Casimir bounds for Fe₆ as a ring of 5 with one edge capped

All 6 sites are Fe³⁺ (s = 5/2). H = Σ J Sᵢ·Sⱼ over 7 bonds (model values, cm⁻¹):
J = 60 on 1–2, 3–4, 4–5
J = 50 on 1–6, 2–6
J = 20 on 1–5, 2–3
Bound E₀, the lowest of its 46,656 energies, by splitting H into solvable pieces.

Bounds are rounded outwards (lower ones down, upper ones up). Gaps, the slack and its shares come from the printed numbers.

If H is a sum of pieces, E₀ is at least the sum of their lowest eigenvalues. S(A) sums the spins on the sites A, so S(A)² = Σ s(s+1) + 2Σ Sᵢ·Sⱼ. Two such spins of sizes a and b, coupled to c (written a ⊗ b → c), have S(A)·S(B) = [c(c+1) − a(a+1) − b(b+1)]/2. Images are under (1 2)(3 5).

Minimizing each bond, E₀ ≥ −3×60×(5/2)×(5/2 + 1) − 2×20×(5/2)×(5/2 + 1) − 2×50×(5/2)×(5/2 + 1) = −2800. That would need S₁·S(2,5,6) = −3×8.75 = −26.25, below its minimum −21.25.

A star is a site with some of its neighbours. A linear program shares the couplings among stars:
  20 S₁·S(2,5,6) ≥ −20×(5/2)×(15/2 + 1) = −425; likewise S₂·S(1,3,6)
  10 S₁·S(2,6) ≥ −10×(5/2)×(5 + 1) = −150; likewise S₂·S(1,6)
  60 S₄·S(3,5) ≥ −60×(5/2)×(5 + 1) = −900
  20 S₆·S(1,2) ≥ −20×(5/2)×(5 + 1) = −300
Pairs in several pieces get their full J: 2×20 + 2×10 = 60 on 1–2; 2×20 + 10 = 50 on 1–6 (and pairs equivalent by symmetry). So E₀ ≥ −2×425 − 2×150 − 900 − 300 = −2350. No weights do better: ⟨Sᵢ·Sⱼ⟩ = −7.5 on 1–2, 1–6, 2–6, 3–4, 4–5; −6.25 on 1–5, 2–3 obeys all such inequalities at this energy. But it makes S(1,2,6)² = 26.25 + 2×(−3×7.5) = −18.75, below its minimum 0.75.

Adding triangles:
  5 S₁·S(2,5) ≥ −5×(5/2)×(5 + 1) = −75; likewise S₂·S(1,3)
  25 S(1,2,6)² ≥ 25×(1/2)×(3/2) = 18.75
  15 S₃·S(2,4) ≥ −15×(5/2)×(5 + 1) = −225; likewise S₅·S(1,4)
  45 S₄·S(3,5) ≥ −45×(5/2)×(5 + 1) = −675
Pairs in several pieces get their full J: 50 + 2×5 = 60 on 1–2; 15 + 5 = 20 on 1–5; 45 + 15 = 60 on 3–4 (and pairs equivalent by symmetry). Subtract the squares' s(s+1) terms, 75×8.75 = 656.25. So E₀ ≥ −2×75 + 18.75 − 2×225 − 675 − 656.25 = −1912.5.

S(A)², S(B)² and S(A)·S(B) commute, so mixed pieces are solvable too, bonded or not:
  9.4 S(1,2)·S(3,5,6) + 13.3 S(1,2)² + 1.1 S(3,5,6)² is least at 3 ⊗ 15/2 → 9/2: 9.4×(−25.5) + 13.3×12 + 1.1×63.75 = −9.975
  3.4 S(3,5)·S(1,2,6) + 0.1 S(3,5)² + 16.7 S(1,2,6)² is least at 5 ⊗ 1/2 → 9/2: 3.4×(−3) + 0.1×30 + 16.7×0.75 = 5.325
  −12.8 S₃·S(1,5,6) + 3.6 S(1,5,6)² is least at 5/2 ⊗ 7/2 → 6: −12.8×8.75 + 3.6×15.75 = −55.3 [2 images]
  60 S₄·S(3,5) + 11.6 S(3,5)² is least at 5/2 ⊗ 5 → 5/2: 60×(−15) + 11.6×30 = −552
Pairs in several pieces get their full J: 33.4 + 26.6 = 60 on 1–2; 9.4 + 3.4 − 12.8 = 0 on 1–3; 9.4 + 7.2 + 3.4 = 20 on 1–5; 33.4 + 9.4 + 7.2 = 50 on 1–6; 23.2 + 2.2 + 0.2 − 2×12.8 = 0 on 3–5; 7.2 + 3.4 + 2.2 − 12.8 = 0 on 3–6 (and pairs equivalent by symmetry). Subtract the squares' s(s+1) terms, 125×8.75 = 1093.75. So E₀ ≥ −9.975 + 5.325 − 2×55.3 − 552 − 1093.75 = −1761.

Any state's mean energy bounds E₀ from above. A collinear state with 3, 5, 6 down frustrates 1–2 and gives −2×375 − 2×312.5 − 2×125 + 375 = −1250. In a coupled state Sᵢ acts as gᵢS(A) (projection theorem), with g = 1 at first. Joining A to B adds the energy K times the product S(A)·S(B), where K = Σ J gᵢgⱼ over the bonds between them:
  Align S(3,5) to 5: g = 1/2.
  S₁ with S₂, 5/2 ⊗ 5/2 → 3: product (12 − 8.75 − 8.75)/2 = −2.75, K = 60, energy −165; g scales by 1/2 and 1/2.
  S(3,5) with S₄, 5 ⊗ 5/2 → 5/2: product (8.75 − 30 − 8.75)/2 = −15, K = 2×60×(1/2) = 60, energy −900; g scales by (30 − 15)/8.75 = 12/7 and −5/7.
  S(3,4,5) with S₆, 5/2 ⊗ 5/2 → 5: product (30 − 8.75 − 8.75)/2 = 6.25, K = 0, energy 0; g scales by 1/2 and 1/2.
  S(1,2) with S(3,4,5,6), 3 ⊗ 5 → 2: product (6 − 12 − 30)/2 = −18, K = 2×20×(3/7)×(1/2) + 2×50×(1/2)×(1/2) = 235/7, energy −4230/7.
So E₀ ≤ −165 − 900 − 4230/7 = −11685/7, with S = 2.

method | certified E₀ | relative gap to −1712.5
7 bonds | ≥ −2800.0 | 64%
+ 12 stars | ≥ −2350.0 | 37%
+ 1 triangle | ≥ −1912.5 | 12%
5 pieces as above | ≥ −1761.0 | 2.8%
best mixed pieces found (<0.1 s) | ≥ −1760.8 | 2.8%
SDP, ⟨O†O⟩ ≥ 0 for O linear in the spins (9 moments, <0.1 s) | ≥ −1965.1 | 15%
SDP, O quadratic (75 moments, <0.1 s) | ≥ −1721.5 | 0.53%
collinear | ≤ −1250.0 | 27%
coupled | ≤ −1669.2 | 2.5%
diagonalization (blocks ≤ 609, 0.4 s) | −1712.6 to −1712.5 | 0

Uncertified ⟨Sᵢ·Sⱼ⟩, averaged over images, in the ground state (coupled state in brackets): −3.16 (−2.75) on 1–2, −4.75 (−3.86) on 1–5, −4.57 (−4.50) on 1–6, −7.30 (−7.50) on 3–4. The last split's slack, −1712.5 + 1761 = 48.5, divides among its pieces by how far their means in that state (from unrounded correlations) exceed their minima:
piece | mean | minimum | share with images
3.4 S(3,5)·S(1,2,6) + 0.1 S(3,5)² + 16.7 S(1,2,6)² | 20.7 | 5.325 | 32%
−12.8 S₃·S(1,5,6) + 3.6 S(1,5,6)² | −48.2 | −55.3 | 29%
9.4 S(1,2)·S(3,5,6) + 13.3 S(1,2)² + 1.1 S(3,5,6)² | 1.4 | −9.975 | 23%
60 S₄·S(3,5) + 11.6 S(3,5)² | −544.6 | −552 | 15%
Rounding makes the shares total 99%.

Diagonalization finds S = 2 for the ground state. It puts other total spins, led by 3, above −1685.8, so at least 26.7 cm⁻¹ higher.